Projector identities for a valence-bond solid on an open chain of six sites

H is a sum over bonds i–j of polynomials in x = Sᵢ·Sⱼ (ħ = 1). Enclose its lowest eigenvalue E₀ for
  (a) spins 1, 2, 3/2, 3/2, 2, 1, with x on 1–2, 5–6; 2x² + 16x on 2–3, 4–5; 64x³ + 464x² + 974x on 3–4
  (b) spins 1/2, 1, 1, 1, 1, 1/2, with x on 1–2, 5–6; x² + 5x on 2–3, 3–4, 4–5
  (c) spins 1/2, 1, 1, 1, 1, 1/2, with x on 1–2, 5–6; x² + 3x on 2–3, 3–4, 4–5
  (d) spins 1/2, 3/2, 3/2, 3/2, 3/2, 1/2, with 4x on 1–2, 5–6; 16x² + 106x on 2–3, 4–5; 64x³ + 464x² + 974x on 3–4

Bounds are rounded outwards (lower ones down, upper ones up). Percentages come from the rounded numbers as printed.

(a) On a bond of total spin S, x = [S(S+1) − sᵢ(sᵢ+1) − sⱼ(sⱼ+1)]/2, which gives each term's whole spectrum:
bonds | S | x | term
1–2, 5–6 | 1, 2, 3 | −3, −1, 2 | −3, −1, 2
2–3, 4–5 | 1/2, 3/2, 5/2, 7/2 | −9/2, −3, −1/2, 3 | −63/2, −30, −15/2, 66
3–4 | 0, 1, 2, 3 | −15/4, −11/4, −3/4, 9/4 | −1005/2, −1001/2, −993/2, 10539/2
The least values give E₀ ≥ 2·(−3) + 2·(−63/2) − 1005/2 = −1143/2 = −571.5.

Following Affleck, Kennedy, Lieb and Tasaki, split each spin s into 2s spins ½, put m singlets on each bond, and symmetrize each site. A bond then has S ≤ sᵢ + sⱼ − m. Expanding this state in coherent states shows that its ⟨x⟩ is (sᵢ + 1)(sⱼ + 1) times the mean of Ωᵢ·Ωⱼ for unit vectors with the weight Π(1 − Ωᵢ·Ωⱼ)ᵐ. On a bond in no loop, that mean is −m/(m + 2). In the valence-bond state,
  1–2, 5–6: m = 2 and S ≤ 1, so x = −3 and the term is −3
  2–3, 4–5: m = 2 and S ≤ 3/2, so (2x + 9)(x + 3) = 2x² + 15x + 27 vanishes and the term is −27 + x, with ⟨x⟩ = (5/2)·3·(−1/2) = −15/4
  3–4: m = 1 and S ≤ 2, so (4x + 15)(4x + 11)(4x + 3) = 64x³ + 464x² + 972x + 495 vanishes and the term is −495 + 2x, with ⟨x⟩ = (5/2)·(5/2)·(−1/3) = −25/12
This gives ⟨H⟩ = 2·(−3) + 2·(−123/4) − 2995/6 = −1700/3 ≤ −566.6666.

Hence −571.5 ≤ E₀ ≤ −566.6666, a gap of 18% of the combined range of the leftover multiples of x (27). Numerically (uncertified) E₀ ≈ −567.1716, so the lower bound has 90% of the slack.

(b) The spectra are
bonds | S | x | term
1–2, 5–6 | 1/2, 3/2 | −1, 1/2 | −1, 1/2
2–3, 3–4, 4–5 | 0, 1, 2 | −2, −1, 1 | −6, −4, 6
The least values give E₀ ≥ 2·(−1) + 3·(−6) = −20.

In the valence-bond state,
  1–2, 5–6: m = 1 and S ≤ 1/2, so x = −1 and the term is −1
  2–3, 3–4, 4–5: m = 1 and S ≤ 1, so (x + 2)(x + 1) = x² + 3x + 2 vanishes and the term is −2 + 2x, with ⟨x⟩ = 2·2·(−1/3) = −4/3
This gives ⟨H⟩ = 2·(−1) + 3·(−14/3) = −16.

Hence −20 ≤ E₀ ≤ −16, a gap of 22% of the combined range of the leftover multiples of x (18). Numerically E₀ ≈ −16.3185, so the lower bound has 92% of the slack.

(c) The spectra are
bonds | S | x | term
1–2, 5–6 | 1/2, 3/2 | −1, 1/2 | −1, 1/2
2–3, 3–4, 4–5 | 0, 1, 2 | −2, −1, 1 | −2, −2, 4
The least values give E₀ ≥ 2·(−1) + 3·(−2) = −8.

In the valence-bond state,
  1–2, 5–6: m = 1 and S ≤ 1/2, so x = −1 and the term is −1
  2–3, 3–4, 4–5: m = 1 and S ≤ 1, so (x + 2)(x + 1) = x² + 3x + 2 vanishes and the term is −2
This gives ⟨H⟩ = 2·(−1) + 3·(−2) = −8. The bounds meet, so E₀ = −8.

(d) The spectra are
bonds | S | x | term
1–2, 5–6 | 1, 2 | −5/4, 3/4 | −5, 3
2–3, 4–5 | 0, 1, 2, 3 | −15/4, −11/4, −3/4, 9/4 | −345/2, −341/2, −141/2, 639/2
3–4 | 0, 1, 2, 3 | −15/4, −11/4, −3/4, 9/4 | −1005/2, −1001/2, −993/2, 10539/2
The least values give E₀ ≥ 2·(−5) + 2·(−345/2) − 1005/2 = −1715/2 = −857.5.

In the valence-bond state,
  1–2, 5–6: m = 1 and S ≤ 1, so x = −5/4 and the term is −5
  2–3, 4–5: m = 2 and S ≤ 1, so (4x + 15)(4x + 11) = 16x² + 104x + 165 vanishes and the term is −165 + 2x, with ⟨x⟩ = (5/2)·(5/2)·(−1/2) = −25/8
  3–4: m = 1 and S ≤ 2, so (4x + 15)(4x + 11)(4x + 3) = 64x³ + 464x² + 972x + 495 vanishes and the term is −495 + 2x, with ⟨x⟩ = (5/2)·(5/2)·(−1/3) = −25/12
This gives ⟨H⟩ = 2·(−5) + 2·(−685/4) − 2995/6 = −2555/3 ≤ −851.6666.

Hence −857.5 ≤ E₀ ≤ −851.6666, a gap of 16% of the combined range of the leftover multiples of x (36). Numerically E₀ ≈ −851.7724, so the lower bound has 98% of the slack.